Delsarte–Yudin bounds for 33 particles on the sphere S² with the Hertzian repulsion max(0, 1 − r/1.7)^(5/2)

N = 33 classical particles lie on the unit sphere in ℝ³, and r is the chord between two. The energy E sums max(0, 1 − r/1.7)^(5/2) over all 528 pairs, and E₀ is its minimum. Particles may coincide.

Bounds, including those on the energy's second difference in N, are rounded outwards (lower ones down, upper ones up). Gaps and the slack on the trial come from the printed bounds, and shares of the slack are rounded so that they add up.

Write max(0, 1 − r/1.7)^(5/2) as f(t), with t = x·y = 1 − r²/2. The zonal polynomials of S² are P₁ = t, P₂ = (3t² − 1)/2, P₃ = (5t³ − 3t)/2, P₄ = (35t⁴ − 30t² + 3)/8, P₅ = (63t⁵ − 70t³ + 15t)/8, … By the addition theorem, each structure factor S_k = 1 + (2/33) Σ_pairs P_k(t) is a sum of squares. For h = Σ c_k P_k,
E = 544.5 c₀ − 16.5 h(1) + Σ_pairs (f − h) + 16.5 Σ_(k≥1) c_k S_k,
so E₀ ≥ 544.5 c₀ − 16.5 h(1) if h ≤ f and c₁, c₂, … ≥ 0. Numerically f = 0.0917 + 0.208 P₁ + 0.201 P₂ + 0.130 P₃ + 0.0741 P₄ + 0.0489 P₅ + 0.0359 P₆ + 0.0262 P₇ + 0.0204 P₈ + … No coefficient with 1 ≤ k ≤ 20 is below −10⁻⁵.

Linear programs find h, and interval arithmetic proves h ≤ f. The dual optimum (uncertified) gives a particle w partners at each contact point t, and its first negative S_k shows the least degree worth trying next.
degree | t (w) with w ≥ 0.01 | f(t) | lower bound | next S_k ≤ −0.002 (k ≤ 30) | seconds
1 | −0.031 (32) | 0.01 | 5.0 | S₂ = −15 | 0.04
2 | −1 (8), 0.29 (24) | 0, 0.049 | 19.4 | S₃ = −16 | 0.07
3 | −0.593 (15.9), 0.524 (16.1) | 0, 0.118 | 31.42 | S₄ = −11 | 0.08
4 | −1 (3.5), −0.318 (16.3), 0.629 (12.2) | 0, 0.0004, 0.171 | 34.59 | S₅ = −11 | 0.06
5 | −0.785 (8.7), −0.045 (14), 0.705 (9.2) | 0, 0.009, 0.222 | 35.85 | S₆ = −7.7 | 0.06
7 | −0.88 (4.8), −0.655 (1.3), −0.364 (9.4), 0.258 (10.1), 0.773 (6.3) | 0, 0, 0.0001, 0.043, 0.283 | 36.7800 | S₈ = −4.1 | 0.1
9 | −0.932 (2.9), −0.646 (6.4), −0.181 (8.6), 0.348 (8.4), 0.786 (5.7) | 0, 0, 0.003, 0.062, 0.297 | 36.8363 | S₁₂ = −2.4 | 0.1
12 | −1 (0.48), …, −0.209 (3), −0.153 (5.5), 0.35 (8.3), 0.786 (5.7) | 0, …, 0.002, 0.004, 0.062, 0.297 | 36.8399 | S₁₃ = −4.3 | 0.09
30 | −0.986 (0.69), …, −0.094 (3.8), 0.287 (5.8), 0.448 (3), 0.789 (5.5) | 0, …, 0.006, 0.048, 0.09, 0.3 | 36.8470 | – | 0.1

The best of 300 descents has, numerically, the point group Cs and 20 kinds of site, with t from −1 to 0.828. Its S_k start 2×10⁻⁷, 3.5×10⁻⁵, 3.0×10⁻⁵, 0.00085, 0.0058, 0.0087, 0.020, 0.039. Its verified energy gives 36.8470 ≤ E₀ ≤ 36.8776. Random positions average 48.44, so the correlation energy (the amount that the upper bound saves) is 11.56. Relative to the correlation energy, the gap is 276% at degree 1, 151% at 2, 47% at 3, 20% at 4, 8.9% at 5, 0.84% at 7, 0.36% at 9, 0.33% at 12 and 0.26% at 30.

A short certificate is exactly
h = 0.088718 + 0.19982 P₁ + 0.18705 P₂ + 0.11257 P₃ + 0.05436 P₄ + 0.02805 P₅ + 0.01497 P₆ + 0.00647 P₇ + 0.00244 P₈ + 0.00087 P₉,
with h ≤ f proved on 38 subintervals. It has h(1) = 0.695318 against f(1) = 1, so E₀ ≥ 36.8342. Its slack on the trial is 0.0434. From unrounded values, the S_k supply 34.0% of that, including S₅ (6.2%), S₆ (5.0%), S₇ (4.9%), S₈ (3.6%) and S₉ (12.2%). The table shares out the rest, assigning the trial's pairs to the nearest local minimum of f − h.
t | P₁, P₂, P₃, P₄, P₅, P₆, P₇, P₈, P₉ | f | h | pairs | share of slack
−0.932 | −0.932, 0.803, −0.626, 0.419, −0.202, −0.004, 0.18, −0.311, 0.388 | 0 | −0.000001 | 55 | 11.2%
−0.645 | −0.645, 0.124, 0.297, −0.428, 0.259, 0.05, −0.282, 0.297, −0.112 | 0 | −0.000003 | 86 | 10.9%
−0.183 | −0.183, −0.45, 0.259, 0.254, −0.291, −0.114, 0.288, 0.001, −0.257 | 0.002795 | 0.002791 | 140 | 7.8%
0.346 | 0.346, −0.32, −0.415, −0.011, 0.325, 0.216, −0.14, −0.28, −0.058 | 0.061262 | 0.061258 | 152 | 10.1%
0.786 | 0.786, 0.427, 0.035, −0.272, −0.413, −0.368, −0.184, 0.052, 0.24 | 0.296812 | 0.296805 | 95 | 26.0%

The same h gives E₀ ≥ 0.044359N² − 0.347659N for every N.
N | lower | upper
31 | 31.8515 | 31.9016
32 | 34.2985 | 34.3262
33 | 36.8342 | 36.8776
34 | 39.4585 | 39.4995
35 | 42.1717 | 42.2168
With the best bounds for 33, this puts E₀(34) − 2E₀(33) + E₀(32) between 0.001 and 0.14.